Forces and potentials from energy bounds for ¹Σ⁺ and ³Σ⁺ in BHe₂⁷⁺ (line with spacings R and 2R, R = 0.8 bohr)

Two electrons move in the continuum around fixed nuclei: He(1), He(2) and B lie on a line in that order, with spacings R and 2R, where R = 0.8. In atomic units Ĥ = h₁ + h₂ + 1/r₁₂, with h = −∇²/2 − 2/r_He(1) − 2/r_He(2) − 5/r_B. Energies omit the nuclear repulsion, 4/0.8 + 10/1.6 + 10/2.4 ≈ 15.417. The point group is C∞v, of whose rotations about the z axis only multiples of 45° are used to sort the states. In each of the sectors ¹Σ⁺ (totally symmetric) and ³Σ⁺, the levels are E₀ ≤ E₁ ≤ …, with each multiplet counted once. What does an enclosure of E₀ prove about the exact state?

Bounds are rounded outwards (lower ones and ρ down, upper ones up), and the factor 2λ + 2c − s is rounded up. Relative widths come from the printed numbers.

Certified lower bounds on the levels of h include −14.590 (1σ), −7.608 (2σ), −5.774 (3σ) and −4.711 (4σ). Their sums bound the levels of Ĥ, as the repulsion is positive. Bazley's projection, 1/r₁₂ ≥ (Q r₁₂ Q)⁻¹ with Q spanned by the pairs of 32 orbitals, restores part of it:

sector | some low configurations without repulsion | Bazley's E₀ ≥ | Bazley's E₁ ≥
¹Σ⁺ | (1σ)² −29.180, 1σ 2σ −22.198, 1σ 3σ −20.364 | −26.508 | −21.596
³Σ⁺ | 1σ 2σ −22.198, 1σ 3σ −20.364, 1σ 4σ −19.301 | −21.605 | −19.573

A normalized ψ of K correlated Gaussians has λ = ⟨Ĥ⟩ and r = (Ĥ − λ)ψ. Even with half its kinetic energy, h is certified to stay above −32. So with T the electrons' kinetic energy and any s > 0, Ĥ + c ≥ (T + s)/2 for c = 64 + s/2. Given ρ ≤ E₁ and μ ≥ ⟨r|(Ĥ + c)⁻¹|r⟩, the weighted Temple inequality bounds λ − E₀ by ε = μ(ρ + c)/(ρ − λ). Where Bazley's bound on E₀ is closer, ε is the distance to that. The part χ of ψ orthogonal to the exact state lies above ρ and has ⟨χ|Ĥ − E₀|χ⟩ ≤ ε, so ‖χ‖² ≤ b = ε/(ρ − λ) and ⟨χ|T|χ⟩ ≤ τ = 2ε + (2λ + 2c − s)b. By hydrogen's inequality ⟨χ|1/r|χ⟩ ≤ ‖χ‖‖∇χ‖, its 1/r₁₂ is at most √(bτ), and its Σ1/r over both electrons twice that. For an operator A ≥ 0, √⟨A⟩ obeys the triangle inequality, so the exact mean lies between the two values (√⟨ψ|A|ψ⟩ ± √⟨χ|A|χ⟩)², once the larger is divided by 1 − b. Each step is rounded outwards, with μ covering the rounding of λ, and each ± has one more unit in its last digit for the rounding of the root before it.

¹Σ⁺ has ρ = −21.596, s = 20 and c = 74. Some smaller bases give:

K | λ | μ | ε | b | τ | √(T in ψ) ± √τ | exact T
16 | −26.2097 | 0.00483 | 0.0549 | 0.0119 | 1.01 | 4.69 ± 1.02 | [13, 33]
32 | −26.21175 | 0.000354 | 0.00402 | 0.000871 | 0.0739 | 4.689 ± 0.273 | [19.5, 24.7]
64 | −26.211894 | 2.29×10⁻⁵ | 0.000260 | 5.64×10⁻⁵ | 0.00479 | 4.6885 ± 0.0694 | [21.3, 22.7]

At K = 128 (14 s), λ = −26.2119028 and μ = 1.87×10⁻⁶. Rounding up, ε = 0.0000213, b = 0.0000213/4.6159028 = 4.62×10⁻⁶, τ = 2·0.0000213 + 75.58·4.62×10⁻⁶ = 0.000392 and √(bτ) = 4.26×10⁻⁵.

A | mean in ψ | its root ± √(bound in χ) | exact mean | relative width
T | 21.98223 | 4.6885 ± 0.0199 | [21.79, 22.17] | 1.7%
1/r₁₂ | 2.808930 | 1.67599 ± 0.00654 | [2.787, 2.831] | 1.6%
Σ1/r_He(1) | 0.837799 | 0.91531 ± 0.00925 | [0.820, 0.855] | 4.2%
Σ1/r_He(2) | 1.260583 | 1.12276 ± 0.00925 | [1.239, 1.282] | 3.4%
Σ1/r_B | 9.361260 | 3.05962 ± 0.00925 | [9.30, 9.42] | 1.3%

³Σ⁺ has ρ = −19.573, s = 20 and c = 74. Some smaller bases give:

K | λ | μ | ε | b | τ | √(T in ψ) ± √τ | exact T
32 | −21.594 | 0.00652 | 0.011 | 0.00545 | 0.485 | 3.915 ± 0.698 | [10, 22]
64 | −21.5975 | 0.000583 | 0.0075 | 0.00371 | 0.330 | 3.915 ± 0.576 | [11.1, 20.3]
128 | −21.59774 | 4.63×10⁻⁵ | 0.00125 | 0.000618 | 0.0550 | 3.915 ± 0.236 | [13.5, 17.3]

At K = 256 (41 s), λ = −21.597758 and μ = 6.55×10⁻⁶. Rounding up, ε = 0.000177, b = 0.000177/2.024758 = 8.75×10⁻⁵, τ = 2·0.000177 + 84.81·8.75×10⁻⁵ = 0.00778 and √(bτ) = 0.000826.

A | mean in ψ | its root ± √(bound in χ) | exact mean | relative width
T | 15.32772 | 3.9151 ± 0.0884 | [14.6, 16.1] | 9.8%
1/r₁₂ | 0.57836 | 0.7605 ± 0.0289 | [0.535, 0.624] | 15%
Σ1/r_He(1) | 2.02488 | 1.4230 ± 0.0408 | [1.91, 2.15] | 12%
Σ1/r_He(2) | 2.76740 | 1.6636 ± 0.0408 | [2.63, 2.91] | 10%
Σ1/r_B | 5.58386 | 2.3630 ± 0.0408 | [5.39, 5.78] | 7.0%

The total energy E is E₀ ∈ [λ − ε, λ] plus the centres' own [15.4166, 15.4167]. The virial theorem gives the force on a uniform stretch, −R dE/dR = E + ⟨T⟩:

state | E | E + ⟨T⟩ | dE/dR | the frame tends to
¹Σ⁺ | [−10.7954, −10.7952] | [10.9946, 11.3748] | [−14.22, −13.74] | expand
³Σ⁺ | [−6.1814, −6.1810] | [8.4186, 9.9190] | [−12.4, −10.5] | expand

The exact means are ordered as follows.
T: ³Σ⁺ < ¹Σ⁺
1/r₁₂: ³Σ⁺ < ¹Σ⁺
Σ1/r_He(1): ¹Σ⁺ < ³Σ⁺
Σ1/r_He(2): ¹Σ⁺ < ³Σ⁺
Σ1/r_B: ³Σ⁺ < ¹Σ⁺